A one-dimensional mixture of three Bose gases with contact repulsion

Spinless particles fill an infinite line, with ħ = 1, total density 1 and pair potentials λc δ(x − x′). We bound the ground-state energy per particle, E, at λ = 0.02, 0.2, 0.5 and 2.

Species | Density | Mass | c with A | c with B | c with C
A (boson) | 0.4 | 1 | 4 | 2 | 2
B (boson) | 0.5 | 1.25 | 2 | 2 | 2
C (boson) | 0.1 | 1 | 2 | 2 | 4

Bounds on E and e(γ) are rounded outwards (lower ones down, upper ones up). Gaps come from the printed numbers.

A Lieb–Liniger gas of density n, inverse mass μ and coupling g has the energy density μn³e(γ)/2, with γ = g/(μn). Here e rises from γ at weak coupling to π²/3, and is enclosed from its integral equation, at the unrounded γ. The lowest state of any symmetry is bosonic, so this is a lower bound for any set of species that share μ and g. Split H into such pieces, where the μ's of those that hold a species add to at most its 1/mass, and the g's of those that hold a pair to at most its λc. The pieces' energies add to a lower bound.

λ | Piece | n | μ | g | γ | e(γ) ≥ | Energy
0.02 | ABC | 1 | 0.72 | 0.04 | 0.0556 | 0.05019 | 0.018068
0.02 | A | 0.4 | 0.28 | 0.04 | 0.357 | 0.2747 | 0.002461
0.02 | C | 0.1 | 0.28 | 0.04 | 1.43 | 0.8327 | 0.000117
So E ≥ 0.02064.
0.2 | ABC | 1 | 0.783 | 0.4 | 0.511 | 0.3726 | 0.14587
0.2 | A | 0.4 | 0.217 | 0.4 | 4.61 | 1.701 | 0.01181
0.2 | C | 0.1 | 0.217 | 0.4 | 18.4 | 2.683 | 0.00029
So E ≥ 0.1579.
0.5 | ABC | 1 | 0.8 | 1 | 1.25 | 0.7557 | 0.30228
0.5 | A | 0.4 | 0.2 | 1 | 12.5 | 2.461 | 0.01575
0.5 | C | 0.1 | 0.2 | 1 | 50.0 | 3.042 | 0.00030
So E ≥ 0.3183.
2 | ABC | 1 | 0.8 | 4 | 5.00 | 1.768 | 0.7072
2 | A | 0.4 | 0.2 | 4 | 50.0 | 3.042 | 0.0195
2 | C | 0.1 | 0.2 | 4 | 200 | 3.225 | 0.0003
So E ≥ 0.727.

From above, a group of species shares one Lieb–Liniger wavefunction, with μ averaged over its particles and g over its pairs. Groups that overlap are independent, and add the mean field λc n n′ for each two of their species.

λ | Group | n | μ | g | γ | e(γ) ≤ | Energy
0.02 | ABC | 1 | 0.9 | 0.0468 | 0.0520 | 0.04715 | 0.021218
So E ≤ 0.02122.
0.2 | ABC | 1 | 0.9 | 0.468 | 0.520 | 0.37821 | 0.17019
So E ≤ 0.1702.
0.5 | ABC | 1 | 0.9 | 1.17 | 1.30 | 0.7779 | 0.35006
So E ≤ 0.3501.
2 | ABC | 1 | 0.9 | 4.68 | 5.20 | 1.802 | 0.8109
So E ≤ 0.811.

Method | λ = 0.02 | λ = 0.2 | λ = 0.5 | λ = 2
E ≥, pieces of one species (0.03 s per λ) | 0.00989 | 0.0666 | 0.1185 | 0.204
E ≥, pieces of up to two species (0.06 s) | 0.01867 | 0.1380 | 0.2681 | 0.579
E ≥, pieces of up to three species (0.06 s) | 0.02064 | 0.1579 | 0.3183 | 0.727
E ≤, all independent | 0.02150 | 0.1827 | 0.4086 | 1.365
E ≤, one group | 0.02122 | 0.1702 | 0.3501 | 0.811
E ≤, all apart | 0.02603 | 0.2017 | 0.4028 | 0.874
E ≤, best grouping | 0.02122 | 0.1702 | 0.3501 | 0.811
best gap/upper bound | 2.7% | 7.2% | 9.1% | 10%